Anticommuting sets for nine Pauli strings on five qubits

Each site has a spin ½ with Pauli matrices X, Y, Z, and a string is a product of these. Enclose the lowest eigenvalue E₀ of
  (a) H = Z₁ + X₂ − 2X₃ + 3X₅ + X₂Z₄ − 3X₂X₅ − 2Z₁Z₂Z₄ + 3Z₁Y₂Z₄ − 2X₁Z₄Y₅
  (b) H = −2Z₁ + 2X₂ + 2X₃ − 3X₅ + 3X₂Z₄ + X₂X₅ + 3Z₁Z₂Z₄ − 3Z₁Y₂Z₄ + 3X₁Z₄Y₅

Bounds are rounded outwards (lower ones down, upper ones up). Percentages come from the rounded numbers as printed.

(a) Giving each term its own lowest eigenvalue, E₀ ≥ −18. These terms anticommute:
  Z₁ with X₁Z₄Y₅
  X₂ with Z₁Z₂Z₄, Z₁Y₂Z₄
  X₅ with X₁Z₄Y₅
  X₂Z₄ with Z₁Z₂Z₄, Z₁Y₂Z₄
  X₂X₅ with Z₁Z₂Z₄, Z₁Y₂Z₄, X₁Z₄Y₅
  Z₁Z₂Z₄ with Z₁Y₂Z₄, X₁Z₄Y₅
  Z₁Y₂Z₄ with X₁Z₄Y₅
A sum Σ aP of mutually anticommuting strings squares to Σ a², so it is at least −√(Σ a²). Splitting the terms into such groups,
  −2Z₁Z₂Z₄ + 3Z₁Y₂Z₄ − 3X₂X₅ − 2X₁Z₄Y₅ ≥ −√(4 + 9 + 9 + 4) = −√26
  Z₁ + X₂ − 2X₃ + X₂Z₄ + 3X₅ ≥ −8 (term by term)
and E₀ ≥ −8 − √26 ≥ −13.0991.

Putting a = ⟨P⟩ gives Σ⟨P⟩² ≤ 1 on any such set. These inequalities can be added with weights, even where the sets overlap. The weighted sets
  2 × {X₃}
  1 × {X₂, Z₁Z₂Z₄, Z₁Y₂Z₄}
  1 × {X₂Z₄, Z₁Z₂Z₄, Z₁Y₂Z₄}
  1 × {Z₁, X₁Z₄Y₅}
  3 × {X₅, X₁Z₄Y₅}
  4 × {X₂X₅, Z₁Z₂Z₄, Z₁Y₂Z₄, X₁Z₄Y₅}
add up to ⟨Z₁⟩² + ⟨X₂⟩² + 2⟨X₃⟩² + 3⟨X₅⟩² + ⟨X₂Z₄⟩² + 4⟨X₂X₅⟩² + 6⟨Z₁Z₂Z₄⟩² + 6⟨Z₁Y₂Z₄⟩² + 8⟨X₁Z₄Y₅⟩² ≤ 12. By Cauchy–Schwarz, with each squared coupling divided by its coefficient in that sum,
  ⟨H⟩² ≤ 12·(1 + 1 + 4/2 + 9/3 + 1 + 9/4 + 4/6 + 9/6 + 4/8) = 155,
so E₀ ≥ −√155 ≥ −12.4499.

For an upper bound, start from the state with Z₁ = X₂ = X₅ = −1, X₃ = Z₄ = 1. With c = cos θ and s = sin θ, U = exp(iθG/2) has U†PU = cP + i·sPG if P anticommutes with G. Apply U in turn for
  G = Z₁Z₂, c₁ = 15/17, s₁ = −8/17
  G = Z₁Y₂, c₂ = 12/13, s₂ = −5/13
  G = Y₁Z₄Y₅, c₃ = 40/41, s₃ = 9/41
Only products of the fixed strings have nonzero means in the starting state, so ⟨Z₁⟩ = ⟨X₅⟩ = −c₃ = −40/41, ⟨X₂⟩ = ⟨X₂Z₄⟩ = −c₁c₂ = −180/221, ⟨X₃⟩ = 1, ⟨X₂X₅⟩ = c₁c₂c₃ = 7200/9061, ⟨Z₁Z₂Z₄⟩ = −c₁s₂c₃ = 3000/9061, ⟨Z₁Y₂Z₄⟩ = s₁c₃ = −320/697, ⟨X₁Z₄Y₅⟩ = s₃ = 9/41. This gives ⟨H⟩ = −40/41 − 180/221 − 2 + 3·(−40/41) − 180/221 − 3·(7200/9061) − 2·(3000/9061) + 3·(−320/697) − 2·(9/41) ≤ −12.3937.

Hence −12.4499 ≤ E₀ ≤ −12.3937, a gap of 0.45% of the trial energy's depth below the spectrum's mean (at 0). Numerically (uncertified) E₀ ≈ −12.4021, so the lower bound has 85% of the slack. In the numerical ground state the sets have Σ⟨P⟩² ≈ 1.00, 0.99, 0.99, 1.00, 1.00, 1.00. Equality in the bound would need, among other things, ⟨X₂⟩ ≈ −0.96 and ⟨X₂Z₄⟩ ≈ −0.96, where that state has −0.82 and −0.82.

(b) Term by term, E₀ ≥ −22. Grouping the terms,
  3X₂Z₄ + 3Z₁Z₂Z₄ − 3Z₁Y₂Z₄ ≥ −√(9 + 9 + 9) = −3√3
  −3X₅ + 3X₁Z₄Y₅ ≥ −√(9 + 9) = −3√2
  −2Z₁ + 2X₂ + 2X₃ + X₂X₅ ≥ −7 (term by term)
and E₀ ≥ −7 − 3√2 − 3√3 ≥ −16.4388.

The weighted sets
  4 × {X₃}
  5 × {X₂, Z₁Z₂Z₄, Z₁Y₂Z₄}
  8 × {X₂Z₄, Z₁Z₂Z₄, Z₁Y₂Z₄}
  5 × {Z₁, X₁Z₄Y₅}
  7 × {X₅, X₁Z₄Y₅}
  3 × {X₂X₅, Z₁Z₂Z₄, Z₁Y₂Z₄, X₁Z₄Y₅}
add up to 5⟨Z₁⟩² + 5⟨X₂⟩² + 4⟨X₃⟩² + 7⟨X₅⟩² + 8⟨X₂Z₄⟩² + 3⟨X₂X₅⟩² + 16⟨Z₁Z₂Z₄⟩² + 16⟨Z₁Y₂Z₄⟩² + 15⟨X₁Z₄Y₅⟩² ≤ 32. By Cauchy–Schwarz,
  ⟨H⟩² ≤ 32·(4/5 + 4/5 + 4/4 + 9/7 + 9/8 + 1/3 + 9/16 + 9/16 + 9/15) = 23752/105,
so E₀ ≥ −15.0403.

For an upper bound, take these blocks side by side (unnormalized, with Z = 1 on ↑):
  5|↑↑⟩ + 5|↑↓⟩ + i|↓↑⟩ − i|↓↓⟩ on sites 1 and 5, with ⟨Z₁⟩ = ⟨X₅⟩ = 12/13, ⟨X₁Y₅⟩ = −5/13
  (4 + 2i)|↑↑⟩ − 7|↓↑⟩ on sites 2 and 4, with ⟨X₂⟩ = ⟨X₂Z₄⟩ = −56/69, ⟨Z₄⟩ = 1, ⟨Y₂Z₄⟩ = 28/69, ⟨Z₂Z₄⟩ = −29/69
  |↑⟩ − |↓⟩ on site 3, with ⟨X₃⟩ = −1
A term's mean is the product of its parts' means in the blocks. This gives ⟨H⟩ = −2·(12/13) + 2·(−56/69) + 2·(−1) − 3·(12/13) + 3·(−56/69) + (−56/69)·(12/13) + 3·(12/13)·(−29/69) − 3·(12/13)·(28/69) + 3·(−5/13) ≤ −14.8639.

Hence −15.0403 ≤ E₀ ≤ −14.8639, a gap of 1.2% of the trial energy's depth below the spectrum's mean (at 0). Numerically E₀ ≈ −14.9373, so the lower bound has 58% of the slack. In the ground state the sets have Σ⟨P⟩² ≈ 1.00, 0.99, 0.99, 0.99, 0.99, 1.00. Equality in the bound would need, among other things, ⟨X₁Z₄Y₅⟩ ≈ −0.43, ⟨X₃⟩ ≈ −1.06 and ⟨Z₁Z₂Z₄⟩ ≈ −0.40, where that state has −0.38, −1.00 and −0.38.